Ground state of a quantum tree with four Dirichlet ends

The wires are AB, BC, FH, IJ, IL, JK, KN, DO, GO, JO of length 1; BD, CF, DE, FG, GI, KM, CO of length 3. On each, the Hamiltonian is −d²/dx². At an end marked O, ψ = 0. At the vertices A to N, ψ is continuous and its outgoing slopes add up to zero. Bound the lowest level λ₁.

Bounds are rounded outwards (lower ones down, upper ones up), and the tabulated energies are rounded up. Gaps come from the printed bounds.

The total length is 31, and cutting AB, DE, FH, IL, JK, KM or KN would isolate a part from O, so rearrangement onto an interval with one free end gives λ₁ ≥ π²/3844 ≥ 0.00256.

The torsion function w solves −w″ = 1. Its vertex values, named after the vertices, obey Σ(own − neighbour's)/ℓ = Σℓ/2, summed over a vertex's wires, of lengths ℓ:

2A − 2B = 1
−6A + 14B − 6C − 2D = 15
−6B + 10C − 2F = 21
−2B + 10D − 2E = 21
−2D + 2E = 9
−2C + 10F − 2G − 6H = 21
−2F + 10G − 2I = 21
−2F + 2H = 1
−2G + 14I − 6J − 6L = 15
−2I + 6J − 2K = 3
−6J + 14K − 2M − 6N = 15
−2I + 2L = 1
−2K + 2M = 9
−2K + 2N = 1

So (A, B, C, D, E, F, G, H, I, J, K, L, M, N) = (6483, 6274, 6066, 3136, 5017, 7119, 3156, 7328, 4272, 3390, 5271, 4481, 7152, 5480)/418.

wire | ℓ | w, with x from the first end | maximum | ∫w | ∫w²
AB | 1 | 6483/418 − x²/2 | 15.51 at A | 15.343 | 235.4
BC | 1 | 3137/209 + x/418 − x²/2 | 15.01 at x = 1/418 | 14.844 | 220.4
BD | 3 | 3137/209 − 419x/418 − x²/2 | 15.01 at B | 36.018 | 446.9
CF | 3 | 3033/209 + 489x/209 − x²/2 | 17.25 at x = 489/209 | 49.565 | 820.8
DE | 3 | 1568/209 + 3x − x²/2 | 12.00 at E | 31.507 | 336.3
FG | 3 | 7119/418 − 347x/209 − x²/2 | 17.03 at F | 39.122 | 533.0
FH | 1 | 7119/418 + x − x²/2 | 17.53 at H | 17.364 | 301.5
GI | 3 | 1578/209 + 999x/418 − x²/2 | 10.41 at x = 999/418 | 28.906 | 280.6
IJ | 1 | 2136/209 − 673x/418 − x²/2 | 10.22 at I | 9.248 | 85.9
IL | 1 | 2136/209 + x − x²/2 | 10.72 at L | 10.553 | 111.4
JK | 1 | 1695/209 + 5x − x²/2 | 12.61 at K | 10.443 | 110.8
KM | 3 | 5271/418 + 3x − x²/2 | 17.11 at M | 46.830 | 736.4
KN | 1 | 5271/418 + x − x²/2 | 13.11 at N | 12.943 | 167.6
CO | 3 | 3033/209 − 1395x/418 − x²/2 | 14.51 at C | 24.018 | 245.3
DO | 1 | 1568/209 − 2927x/418 − x²/2 | 7.502 at D | 3.835 | 19.4
GO | 1 | 1578/209 − 2947x/418 − x²/2 | 7.550 at G | 3.858 | 19.6
JO | 1 | 1695/209 − 3181x/418 − x²/2 | 8.110 at J | 4.138 | 22.6

For a positive function, the least value of −w″/w is a lower bound (Barta), so λ₁ ≥ 1/max w ≥ 0.05704. As a trial state, w gives λ₁ ≤ ∫w/∫w² ≈ 358.54/4693.9, at most 0.07639.

A bound on λ₂ comes from the trace of the Green function. Between vertices it is the inverse R of the conductance matrix, and 418R has the lower triangle

A: 1146
B: 728 728
C: 492 492 615
D: 182 182 123 359
E: 182 182 123 359 1613
F: 276 276 345 69 69 897
G: 60 60 75 15 15 195 315
H: 276 276 345 69 69 897 195 1315
I: 24 24 30 6 6 78 126 78 552
J: 12 12 15 3 3 39 63 39 276 347
K: 12 12 15 3 3 39 63 39 276 347 765
L: 24 24 30 6 6 78 126 78 552 276 276 970
M: 12 12 15 3 3 39 63 39 276 347 765 276 2019
N: 12 12 15 3 3 39 63 39 276 347 765 276 765 1183

Setting ψ = 0 at all vertices lowers no level, and reduces Σ1/λₙ by T = Σℓ(Rᵤᵤ + Rᵤᵥ + Rᵥᵥ)/3 = (2602 + 1835 + 3807 + 5571 + 6993 + 4221 + 3109 + 2979 + 1175 + 2074 + 1459 + 10647 + 2713 + 1845 + 359 + 315 + 347)/1254 = 52051/1254. It leaves the lowest levels π²/9 and π²/9. So 1/λ₁ ≤ T + 9/π², or λ₁ ≥ 0.02357, and 1/λ₂ ≤ T + 18/π² − 1/0.07639, or λ₂ ≥ 0.033. That fails to clear 0.07639.

Grounding one more vertex (ψ = 0 there) gives a lowest level of at most λ₂. The new torsion function peaks at 16.95 for A, 16.86 for B, 687/41 for C, 17.05 for D, 17.09 for E, 753/46 for F, 78/5 for G, 16.59 for H, 370/23 for I, 16.62 for J, 16.89 for K, 16.67 for L, 17.20 for M and 17.10 for N. With G grounded it has A = 197/14, B = 95/7, C = 89/7, D = 50/7, E = 163/14, F = 173/14, H = 90/7, I = 36/5, J = 33/5, K = 111/10, L = 77/10, M = 78/5, N = 58/5 and peaks at M, so Barta gives λ₂ ≥ 0.0641.

The energy of w is 358.54/4693.9 ≈ 0.076384, and its variance is 31/4693.9 − 0.076384² ≈ 0.0007698. Temple's inequality needs λ₂ above that energy, so 0.0641 is of no use with w. Each further step solves −v″ = w and replaces w by v. The table gives its energy and variance, and Temple's bound both with λ₂ ≥ 0.0641 and with λ₂ ≥ 0.0874, which an exact count of levels proves.

step | upper | variance | lower, with 0.0641 | with 0.0874 | smaller gap/upper | time so far
1 | 0.0763841 | 0.0007698 | no bound | 0.00650 | 91% | <1 ms
2 | 0.07488 | 2.5×10⁻⁵ | no bound | 0.07288 | 2.7% | 3 ms
3 | 0.07471 | 3.7×10⁻⁶ | no bound | 0.07441 | 0.40% | 6 ms
4 | 0.0746724 | 9.0×10⁻⁷ | no bound | 0.074601 | 0.096% | 8 ms